Effective mass along ∇x from the ground state's density, in a body-centred cubic lattice with space group I4₁32

In the infinite continuum, H = −∇² + (∇²√ρ)/√ρ has ground state √ρ, where

ρ = 1 + 0.25 C₁ + 0.8 C₂
C₁ = sin 2x cos y sin z + cyclic
C₂ = sin 2x sin 2y sin 2z

For small k along ∇x the lowest band is φ|k|². Bound φ = m/m*, which is also a mean-field condensate's superfluid fraction at this density. “+ cyclic” adds the two images, under x → y → z → x, of all the terms before it in its sum.

Bounds and percentage ranges are rounded outwards (lower limits down, upper ones up). Percentages come from the printed numbers.

For periodic u, the state √ρ exp(iκ(x + u)) has energy κ²J, where J = ⟨ρ|∇(x + u)|²⟩ is a mean over the cell. The best u is exact to order κ², so φ = min J. Subdividing the cell proves 0.05 ≤ ρ ≤ 2.18, so φ ≥ 0.05. By Cauchy–Schwarz, any conserved current also gives a lower bound. A uniform one gives φ ≥ 1/⟨1/ρ⟩ ≥ 0.83, and straight streamlines (Leggett) the mean of each line's harmonic mean, φ ≥ 0.86. At fixed x, ρ averages to 1, so no u(x) improves on φ ≤ 1.

Any u has a residual r = ∇·ρ∇(x + u), and correcting it would lower J by exactly ⟨r (−∇·ρ∇)⁻¹ r⟩. Replacing ρ there by its extremes puts the minimum between J − R/0.05 and J − R/2.18, where R = ⟨r (−∇²)⁻¹ r⟩. These 27 waves are needed, with −∇²f = tf:

wave | t | mean square
f₁ = cos 2x cos y sin z | 6 | 1/8
f₂ = cos x sin 2y cos z − sin x sin y sin 2z | 6 | 1/4
f₃ = cos 2x sin 2y sin 2z | 12 | 1/8
f₄ = cos x cos y − sin x sin z | 2 | 1/2
f₅ = sin 2x cos 2y + sin 2x cos 2z | 8 | 1/2
f₆ = cos 3x cos y + sin 3x sin z | 10 | 1/2
f₇ = cos x cos 3y + sin x sin 3z | 10 | 1/2
f₈ = cos 3x sin 2y cos z + sin 3x sin y sin 2z | 14 | 1/4
f₉ = cos 2x cos 3y sin z − cos 2x cos y sin 3z | 14 | 1/4
f₁₀ = sin x sin 3y sin 2z + cos x sin 2y cos 3z | 14 | 1/4
f₁₁ = sin 4x | 16 | 1/2
f₁₂ = sin 4x sin y cos z | 18 | 1/8
f₁₃ = cos 3x cos 3y − sin 3x sin 3z | 18 | 1/2
f₁₄ = sin x cos 4y sin z − cos x cos y cos 4z | 18 | 1/4
f₁₅ = sin 4x cos 2y − sin 4x cos 2z | 20 | 1/2
f₁₆ = sin 2x cos 4y − sin 2x cos 4z | 20 | 1/2
f₁₇ = sin 3x sin 3y sin 2z − cos 3x sin 2y cos 3z | 22 | 1/4
f₁₈ = cos 2x cos 3y sin 3z | 22 | 1/8
f₁₉ = sin 4x cos 2y cos 2z | 24 | 1/8
f₂₀ = sin 2x cos 4y cos 2z + sin 2x cos 2y cos 4z | 24 | 1/4
f₂₁ = sin 4x sin 3y cos z − sin 4x sin y cos 3z | 26 | 1/4
f₂₂ = sin 3x cos 4y sin z + cos 3x cos y cos 4z | 26 | 1/4
f₂₃ = sin x cos 4y sin 3z + cos x cos 3y cos 4z | 26 | 1/4
f₂₄ = sin 4x cos 4y + sin 4x cos 4z | 32 | 1/2
f₂₅ = sin 4x sin 3y cos 3z | 34 | 1/8
f₂₆ = sin 3x cos 4y sin 3z − cos 3x cos 3y cos 4z | 34 | 1/4
f₂₇ = sin 4x cos 4y cos 4z | 48 | 1/8

∇x·∇C₁ = 2 f₁ + f₂ and ∇x·∇C₂ = 2 f₃. So u = 0 has r = 0.5 f₁ + 0.25 f₂ + 1.6 f₃ and R = 0.5²×(1/8)/6 + 0.25²×(1/4)/6 + 1.6²×(1/8)/12 ≈ 0.03448, giving 0.310 ≤ φ ≤ 0.985, which gains nothing from below. Next vary u in f₁, f₂ and f₃.

−∇·(C₁∇f₁) = (3/8) f₂ + (7/8) f₈ − (7/8) f₁₀ + f₁₁ + (5/4) f₁₅ + (11/8) f₁₇ − (3/2) f₁₉
−∇·(C₂∇f₁) = (3/4) f₁₂ + (5/4) f₂₁ − (7/4) f₂₅
−∇·(C₁∇f₂) = (3/4) f₁ − (3/8) f₂ + (1/2) f₅ + (7/8) f₈ − (7/4) f₉ + (7/8) f₁₀ − (5/4) f₁₆ + (11/8) f₁₇ − (11/4) f₁₈ − (3/2) f₂₀
−∇·(C₂∇f₂) = (1/4) f₄ + (1/4) f₆ + (1/4) f₇ − (3/4) f₁₃ − (3/4) f₁₄ − (5/4) f₂₂ − (5/4) f₂₃ − (7/4) f₂₆
−∇·(C₁∇f₃) = (1/2) f₄ + f₆ − f₇ + (3/2) f₁₂ − (3/2) f₁₃ + (3/2) f₁₄ + 2 f₂₁ − 2 f₂₂ + 2 f₂₃ − (5/2) f₂₅ − (5/2) f₂₆
−∇·(C₂∇f₃) = f₁₁ − 2 f₂₄ + 3 f₂₇

With coefficients c₁, c₂ and c₃, J = 1 − 0.125 c₁ − 0.125 c₂ − 0.4 c₃ + 0.75 c₁² + 0.046875 c₁c₂ + 1.4765625 c₂² + 1.5 c₃². Near its minimum, u = 0.08 f₁ + 0.04 f₂ + 0.13 f₃ has J ≈ 0.9657 and
r = 0.0125 f₁ + 0.00625 f₂ + 0.04 f₃ − 0.02425 f₄ − 0.005 f₅ − 0.0405 f₆ + 0.0245 f₇ − 0.02625 f₈ + 0.0175 f₉ + 0.00875 f₁₀ − 0.124 f₁₁ − 0.09675 f₁₂ + 0.07275 f₁₃ − 0.02475 f₁₄ − 0.025 f₁₅ + 0.0125 f₁₆ − 0.04125 f₁₇ + 0.0275 f₁₈ + 0.03 f₁₉ + 0.015 f₂₀ − 0.145 f₂₁ + 0.105 f₂₂ − 0.025 f₂₃ + 0.208 f₂₄ + 0.19325 f₂₅ + 0.13725 f₂₆ − 0.312 f₂₇.
Then R ≈ 0.00257 (its largest parts being 26% from f₂₄, 19% from f₁₁ and 9.9% from f₂₇), so 0.914 ≤ φ ≤ 0.965. The best u has the symmetry of ∇x·∇ρ, and all such waves up to a cutoff give:

symmetrized waves in u | J ≤ | φ ≥ | φ ≤ | width/(1 − φ) | time
9 with t ≤ 12 | 0.966 | 0.917 | 0.965 | 127% | 1 ms
20 with t ≤ 18 | 0.965 | 0.929 | 0.964 | 92% | 5 ms
44 with t ≤ 30 | 0.965 | 0.935 | 0.964 | 77% | 1 ms
107 with t ≤ 54 | 0.9625 | 0.9589 | 0.9624 | 9.2% | 7 ms
241 with t ≤ 94 | 0.96223 | 0.96129 | 0.96220 | 2.4% | 10 ms
409 with t ≤ 134 | 0.96216 | 0.96182 | 0.96215 | 0.87% | 24 ms

So 1.03933 ≤ m*/m ≤ 1.03970. The table's percentages take 1 − φ as 0.03785. Second order in ρ − 1 gives 1 − 0.03448, which is provably too high, by 8.9% to 9.7% of 1 − φ.

Changing the modulation gives:

ρ | second order | certified φ
1 + 0.125 C₁ + 0.4 C₂ | 0.9914 | [0.9912, 0.9913]
1 + 0.8 C₂ | 0.9733 | [0.9716, 0.9718]
1 + 0.25 C₁ | 0.9922 | [0.9922, 0.9923]